Frustrating spins 1/2 on an 8-site fragment of the kagome lattice

All 8 sites have spin s = 1/2. H = Σ J Sᵢ·Sⱼ over 10 bonds:
J = 1 on 2–3, 3–5, 4–6, 6–7
J = −1 on 1–2, 1–4, 5–8, 7–8
J = x on 2–4, 5–7
As x rises from 0, bound the first point x* at which the ground state's total spin changes.

Bounds are rounded outwards (lower ones down, upper ones up), and the intercepts and slopes of the states' lines are rounded up. Percentages come from the printed bounds.

Write H = A + xB. For x ≤ 0, Lieb–Mattis applies to the sublattices {1,2,4,5,7,8} and {3,6}, of spins 6×1/2 = 3 and 2×1/2 = 1, so S = 2. Let E be the lowest energy with S = 2, and F that of the other 4 sectors. Certified diagonalization (<0.1 s) gives, at x = 0:
S | multiplets | energy ≥ | slope ⟨B⟩ ≤
0 | 14 | −2.289 | −0.474
1 | 28 | −2.448 | 0.309
2 | 20 | −2.785 | 0.322
3 | 7 | −1.415 | 0.501
4 | 1 | −0.001 | 0.501

Split B into solvable pieces:
  S₂·S₄ ≥ −(1/2)×(1/2 + 1) = −0.75; likewise S₅·S₇
So B ≥ −2×0.75 = −1.5. By Weyl, F ≥ −2.448 − 1.5x while E's state at x = 0 gives E ≤ −2.784 + 0.322x, so x* ≥ 0.336/1.822 ≥ 0.184.

E and F are concave, so they lie above their chords and below their states' lines ⟨A⟩ + x⟨B⟩. The spin holds while one of E's lines is under F's chords, and has changed once one of F's lines is under E's chords. A coarse scan first finds the spin changed at x = 1, so start there.
x = 1: E ≥ −2.614 with line −2.501 − 0.111x, and F ≥ −2.951 (S = 0) with line −2.12 − 0.829x.
  −2.784 + 0.322x minus F's chord is −0.336 at 0 and 0.489 at 1, so x* ≥ 1×0.336/0.825 ≥ 0.40.
  −2.12 − 0.829x minus E's chord is 0.665 at 0 and −0.335 at 1, so x* ≤ 1×0.665/1 ≤ 0.67.
x = 0.5: E ≥ −2.65 with line −2.75 + 0.202x, and F ≥ −2.576 (S = 0) with line −2.241 − 0.666x.
  [0, 0.5] is safe: at worst, at 0.5, −2.649 < −2.576.
  −2.75 + 0.202x minus F's chord is −0.073 at 0.5 and 0.403 at 1, so x* ≥ 0.5 + 0.5×0.073/0.476 ≥ 0.576.
  −2.241 − 0.666x minus E's chord is 0.076 at 0.5 and −0.293 at 1, so x* ≤ 0.5 + 0.5×0.076/0.369 ≤ 0.603.
x = 0.62: E ≥ −2.6281 with line −2.7228 + 0.1529x, and F ≥ −2.6578 (S = 0) with line −2.2191 − 0.7074x.
  −2.7228 + 0.1529x minus F's chord is −0.07035 at 0.5 and 0.029798 at 0.62, so x* ≥ 0.5 + 0.12×0.07035/0.100148 ≥ 0.5842.
  −2.2191 − 0.7074x minus E's chord is 0.0772 at 0.5 and −0.029588 at 0.62, so x* ≤ 0.5 + 0.12×0.0772/0.106788 ≤ 0.5868.
x = 0.585: E ≥ −2.6337 with line −2.732 + 0.1682x, and F ≥ −2.6333 (S = 0) with line −2.2262 − 0.6956x.
  [0.5, 0.585] is safe: at worst, at 0.585, −2.6336 < −2.6333.
  −2.732 + 0.1682x minus F's chord is −0.000303 at 0.585 and 0.030084 at 0.62, so x* ≥ 0.585 + 0.035×0.000303/0.030387 ≥ 0.5853.
  −2.2262 − 0.6956x minus E's chord is 0.000574 at 0.585 and −0.029372 at 0.62, so x* ≤ 0.585 + 0.035×0.000574/0.029946 ≤ 0.5857.

So 0.5853 ≤ x* ≤ 0.5857. The width is 0.068% of the lower end, and Weyl's bound reached 31% of that end. To first order in x, S = 0 would cross at (−2.289 + 2.785)/(0.322 + 0.474) ≈ 0.623. Classical spins start to cant near 0.500. Further diagonalization finds a ground state with S = 0 at x = 0.587, 1, 1.5, 2, 3, 5 and 10.